Ground-state bootstrap of two coupled Kerr oscillators with one-photon driving

Bosonic modes a and b have, with no cut-off on the number of quanta,
  H = a†²a² − a†a − 2(a† + a) + b†²b² − b†b − 2(b† + b) − 0.5(a†b† + ab).
Bound its lowest eigenvalue E₀ on both sides.

Bounds, including derived ones, are rounded outwards (lower ones down, upper ones up). Widths and growth factors come from the printed numbers, and keep two significant digits.

Means are taken in a ground state, averaged over (a, b) → (b, a) and complex conjugation, so they are real. The equations of motion are
  [a, H] = 2a†a² − a − 0.5b† − 2
  [b, H] = 2b†b² − 0.5a† − b − 2
Stationarity, ⟨[O, H]⟩ = 0, gives
  O = a: 2⟨a†a²⟩ − ⟨a⟩ − 0.5⟨b⟩ − 2 = 0
  O = a²: 4⟨a†a³⟩ − ⟨b†a⟩ − 4⟨a⟩ = 0
  O = ab: 2⟨a†a²b⟩ + 2⟨b†ab²⟩ − 0.5⟨a†a⟩ − 2⟨ab⟩ − 0.5⟨b†b⟩ − 2⟨a⟩ − 2⟨b⟩ − 0.5 = 0
  O = b: 2⟨b†b²⟩ − 0.5⟨a⟩ − ⟨b⟩ − 2 = 0
No operator lowers the ground energy, so ⟨O†[H, O]⟩ ≥ 0:
  O = a: −2⟨a†²a²⟩ + ⟨a†a⟩ + 0.5⟨ab⟩ + 2⟨a⟩ ≥ 0
  O = a†: 2⟨a†²a²⟩ + 3⟨a†a⟩ − 0.5⟨ab⟩ − 2⟨a⟩ − 1 ≥ 0
  O = a†a: 0.5⟨ab⟩ + 2⟨a⟩ ≥ 0
  O = a†b: 2⟨a†²b†a²b⟩ − 2⟨a†b†²ab²⟩ + 0.5⟨a†a²b⟩ + 4⟨a†b†ab⟩ − 0.5⟨b†ab²⟩ − 2⟨b†²b²⟩ + 2⟨a†ab⟩ − 2⟨b†ab⟩ + ⟨ab⟩ + 2⟨b⟩ ≥ 0

For a short certificate, H equals −11.2 + v†Gv, where the positive pivots of G's Gaussian elimination show that it is a sum of squares:
  v = (b†b, a†a, b, a, b†, a†, 1), G = [1, 0, 0.565, 0.106, −0.565, −0.106, −1.81; 0, 1, 0.106, 0.565, −0.106, −0.565, −1.81; 0.565, 0.106, 1.147, −0.043, 0, −0.25, −2.31; 0.106, 0.565, −0.043, 1.147, −0.25, 0, −2.31; −0.565, −0.106, 0, −0.25, 0.473, 0.043, 0.875; −0.106, −0.565, −0.25, 0, 0.043, 0.473, 0.875; −1.81, −1.81, −2.31, −2.31, 0.875, 0.875, 10.254], pivots ≈ 1.0, 1.0, 0.82, 0.78, 0.0035, 0.0033, 0.023
So E₀ ≥ −11.2.

By themselves, squares O†O with O above degree 2 add nothing, since their leading terms can't cancel. They count in the rows that impose both ⟨O†O⟩ ≥ 0 and ⟨O†[H, O]⟩ ≥ 0. The table has the least and greatest ⟨H⟩ that the constraints allow, for all O up to a degree, from exactly checked semidefinite duals. The width between them is relative to 1.19, the best upper bound's gain over the best coherent state, whose energy is about −9.805.

constraints | free moments | lower | upper | width | seconds
squares only | 21 | −10.9936 | none | — | 0.04
both, degree 2 | 29 | −10.9936 | −10.453 | 0.45 | 0.09
both, degree 3 | 66 | −10.9903357 | −10.990295 | 3.4×10⁻⁵ | 0.5
both, degree 4 | 123 | −10.99033267 | −10.99033266 | 8.4×10⁻⁹ | 5

A trial state with 30 oscillator states a mode gives E₀ ≤ −10.99033266. With constraints left out at degree 3, each bound's distance from the opposite end of the best interval, [−10.99033267, −10.99033266], grows by the factor in brackets:

restriction | lower | upper
O above degree 2 only annihilates | −10.9925 (×710) | −10.959 (×830)
O above degree 2 has at most one creation operator | −10.9915 (×380) | −10.9833 (×190)
no O above degree 2 mixes modes | −10.99054 (×68) | −10.9878 (×67)
⟨O†[H, O]⟩ ≥ 0 only to degree 2, stationarity kept | −10.99066 (×110) | −10.9862 (×110)
⟨O†O⟩ only to degree 2 | −10.9924 (×680) | −10.972 (×490)

With ⟨H⟩ at most the trial state's energy, the constraints bound other means, beside uncertified values.

mean of | certified at degree 3 | an optimum with squares only
a†a | [1.80258, 1.80260] | 1.80
a†²a² | [2.28380, 2.28384] | 2.28
a† + a | [2.55600, 2.55601] | 2.56
a†² + a² | [2.55226, 2.55228] | 2.55
a†b + b†a | [3.15077, 3.15080] | 3.15
a†b† + ab | [3.45754, 3.45757] | 3.46
a†b†ab | [3.37525, 3.37530] | 3.38

The best coherent state, rounded to a = 1.2 and b = 1.2, gives E₀ ≤ −9.772. The ratio ⟨a†²a²⟩/⟨a†a⟩² is in [0.7028, 0.7029], so the number distribution is narrower than Poisson's. The variance of a + a† is in [0.6242, 0.6244], below the vacuum's 1. The covariance of a†a and b†b is positive, in [0.12588, 0.12601].